A Jastrow factor for the transverse-field Ising model on a graph of eight sites and eight bonds

Each site has a spin ½ with Pauli matrices X, Y, Z, and a string is a product of these. Enclose the lowest eigenvalue E₀ of
  (a) H = 3Z₁Z₂ − Z₂Z₃ − Z₃Z₄ + 3Z₃Z₅ − Z₄Z₆ − Z₅Z₆ − Z₅Z₇ + 3Z₇Z₈ − 5X₁ − 5X₂ − 5X₃ − 2X₄ − 5X₅ − 2X₆ − 5X₇ − 5X₈
  (b) H = 3Z₁Z₂ + 3Z₂Z₃ + 3Z₃Z₄ + 3Z₃Z₅ + 3Z₄Z₆ + 3Z₅Z₆ + 3Z₅Z₇ + 3Z₇Z₈ − X₁ − X₂ − X₃ − X₄ − X₅ − X₆ − X₇ − X₈

Bounds are rounded outwards (lower ones down, upper ones up). Percentages come from the rounded numbers as printed.

(a) Call a bond broken if its ZZ term is positive, and let ψ be the product of a factor x for each broken bond. No off-diagonal element of H is positive, so the least value of Hψ/ψ is a lower bound (Barta). Flipping a spin multiplies ψ by x for each of its bonds that breaks, and by 1/x for each that heals. Divide the size of each ZZ coupling into shares for its first and second site. Then Hψ/ψ is a sum over sites of a field term, the coefficient of X times those factors, and a bond term, the shares of the broken bonds minus those of the others. Each site can be minimized separately. Take
bond | x | shares of its two sites
1–2 | 3/4 | 3/2, 3/2
2–3 | 7/8 | 1/2, 1/2
3–4 | 7/8 | 1/2, 1/2
3–5 | 4/5 | 3/2, 3/2
4–6 | 3/4 | 1/2, 1/2
5–6 | 7/8 | 1/2, 1/2
5–7 | 7/8 | 1/2, 1/2
7–8 | 3/4 | 3/2, 3/2
Each line names a site's bonds, and gives its field term plus its bond term for every pattern, in binary order with 1 for broken (00, 01, 10, 11 for two bonds):
  sites 1 (1–2) and 8 (7–8), x = (3/4), shares (3/2): −15/4 − 3/2, −20/3 + 3/2; least −21/4
  site 2 (1–2, 2–3), x = (3/4, 7/8), shares (3/2, 1/2): −105/32 − 2, −30/7 − 1, −35/6 + 1, −160/21 + 2; least −118/21
  site 3 (2–3, 3–4, 3–5), x = (7/8, 7/8, 4/5), shares (1/2, 1/2, 3/2): −49/16 − 5/2, −1225/256 + 1/2, −4 − 3/2, −25/4 + 3/2, −4 − 3/2, −25/4 + 3/2, −256/49 − 1/2, −400/49 + 5/2; least −561/98
  site 4 (3–4, 4–6), x = (7/8, 3/4), shares (1/2, 1/2): −21/16 − 1, −7/3, −12/7, −64/21 + 1; least −7/3
  site 5 (3–5, 5–6, 5–7), x = (4/5, 7/8, 7/8), shares (3/2, 1/2, 1/2): −49/16 − 5/2, −4 − 3/2, −4 − 3/2, −256/49 − 1/2, −1225/256 + 1/2, −25/4 + 3/2, −25/4 + 3/2, −400/49 + 5/2; least −561/98
  site 6 (4–6, 5–6), x = (3/4, 7/8), shares (1/2, 1/2): −21/16 − 1, −12/7, −7/3, −64/21 + 1; least −7/3
  site 7 (5–7, 7–8), x = (7/8, 3/4), shares (1/2, 3/2): −105/32 − 2, −35/6 + 1, −30/7 − 1, −160/21 + 2; least −118/21
So E₀ ≥ −21/4 − 118/21 − 561/98 − 7/3 − 561/98 − 7/3 − 118/21 − 21/4 ≥ −37.8538.

For an upper bound, take these blocks side by side (unnormalized, with Z = 1 on ↑):
  3|↑↑⟩ + 4|↑↓⟩ + 4|↓↑⟩ + 3|↓↓⟩ on sites 1 and 2, with ⟨X₁⟩ = ⟨X₂⟩ = 24/25, ⟨Z₂⟩ = 0, ⟨Z₁Z₂⟩ = −7/25
  3|↑↑⟩ + 4|↑↓⟩ + 4|↓↑⟩ + 3|↓↓⟩ on sites 3 and 5, with ⟨X₃⟩ = ⟨X₅⟩ = 24/25, ⟨Z₃⟩ = ⟨Z₅⟩ = 0, ⟨Z₃Z₅⟩ = −7/25
  4|↑↑⟩ + 3|↑↓⟩ + 3|↓↑⟩ + 4|↓↓⟩ on sites 4 and 6, with ⟨X₄⟩ = ⟨X₆⟩ = 24/25, ⟨Z₄⟩ = ⟨Z₆⟩ = 0, ⟨Z₄Z₆⟩ = 7/25
  3|↑↑⟩ + 4|↑↓⟩ + 4|↓↑⟩ + 3|↓↓⟩ on sites 7 and 8, with ⟨X₇⟩ = ⟨X₈⟩ = 24/25, ⟨Z₇⟩ = 0, ⟨Z₇Z₈⟩ = −7/25
A term's mean is the product of its parts' means in the blocks. This gives ⟨H⟩ = 3·(−7/25) + 3·(−7/25) − 7/25 + 3·(−7/25) − 5·(24/25) − 5·(24/25) − 5·(24/25) − 2·(24/25) − 5·(24/25) − 2·(24/25) − 5·(24/25) − 5·(24/25) = −35.44.

Hence −37.8538 ≤ E₀ ≤ −35.44, a gap of 6.8% of the trial energy's depth below the spectrum's mean (at 0). Numerically (uncertified) E₀ ≈ −35.6849, so the lower bound has 90% of the slack.

(b) Take
bond | x | shares of its two sites
1–2 | 1/4 | 2, 1
2–3 | 3/5 | 5/2, 1/2
3–4 | 1/2 | 5/4, 7/4
3–5 | 3/5 | 3/2, 3/2
4–6 | 1/3 | 3/2, 3/2
5–6 | 1/2 | 5/4, 7/4
5–7 | 3/5 | 1/2, 5/2
7–8 | 1/4 | 1, 2
The site terms are
  sites 1 (1–2) and 8 (7–8), x = (1/4), shares (2): −1/4 − 2, −4 + 2; least −9/4
  site 2 (1–2, 2–3), x = (1/4, 3/5), shares (1, 5/2): −3/20 − 7/2, −5/12 + 3/2, −12/5 − 3/2, −20/3 + 7/2; least −39/10
  site 3 (2–3, 3–4, 3–5), x = (3/5, 1/2, 3/5), shares (1/2, 5/4, 3/2): −9/50 − 13/4, −1/2 − 1/4, −18/25 − 3/4, −2 + 9/4, −1/2 − 9/4, −25/18 + 3/4, −2 + 1/4, −50/9 + 13/4; least −343/100
  site 4 (3–4, 4–6), x = (1/2, 1/3), shares (7/4, 3/2): −1/6 − 13/4, −3/2 − 1/4, −2/3 + 1/4, −6 + 13/4; least −41/12
  site 5 (3–5, 5–6, 5–7), x = (3/5, 1/2, 3/5), shares (3/2, 5/4, 1/2): −9/50 − 13/4, −1/2 − 9/4, −18/25 − 3/4, −2 + 1/4, −1/2 − 1/4, −25/18 + 3/4, −2 + 9/4, −50/9 + 13/4; least −343/100
  site 6 (4–6, 5–6), x = (1/3, 1/2), shares (3/2, 7/4): −1/6 − 13/4, −2/3 + 1/4, −3/2 − 1/4, −6 + 13/4; least −41/12
  site 7 (5–7, 7–8), x = (3/5, 1/4), shares (5/2, 1): −3/20 − 7/2, −12/5 − 3/2, −5/12 + 3/2, −20/3 + 7/2; least −39/10
So E₀ ≥ −9/4 − 39/10 − 343/100 − 41/12 − 343/100 − 41/12 − 39/10 − 9/4 = −3899/150 ≥ −25.9934.

For an upper bound, take these blocks side by side:
  |↑↑↓⟩ + 7|↓↑↓⟩ + |↓↓↓⟩ on sites 1, 2 and 3, with ⟨X₁⟩ = ⟨X₂⟩ = 14/51, ⟨X₃⟩ = 0, ⟨Z₃⟩ = −1, ⟨Z₁Z₂⟩ = −47/51, ⟨Z₂Z₃⟩ = −49/51
  |↑↑⟩ + 7|↑↓⟩ + |↓↓⟩ on sites 4 and 6, with ⟨X₄⟩ = ⟨X₆⟩ = 14/51, ⟨Z₄⟩ = 49/51, ⟨Z₆⟩ = −49/51, ⟨Z₄Z₆⟩ = −47/51
  |↑↑↑⟩ + 7|↑↓↑⟩ + |↑↓↓⟩ on sites 5, 7 and 8, with ⟨X₅⟩ = 0, ⟨Z₅⟩ = 1, ⟨X₇⟩ = ⟨X₈⟩ = 14/51, ⟨Z₅Z₇⟩ = −49/51, ⟨Z₇Z₈⟩ = −47/51
This gives ⟨H⟩ = 3·(−47/51) + 3·(−49/51) + 3·(−1)·(49/51) + 3·(−1) + 3·(−47/51) + 3·(−49/51) + 3·(−49/51) + 3·(−47/51) − 14/51 − 14/51 − 14/51 − 14/51 − 14/51 − 14/51 = −416/17 ≤ −24.4705.

Hence −25.9934 ≤ E₀ ≤ −24.4705, a gap of 6.2% of the trial energy's depth below the spectrum's mean (at 0). Numerically E₀ ≈ −24.7823, so the lower bound has 80% of the slack.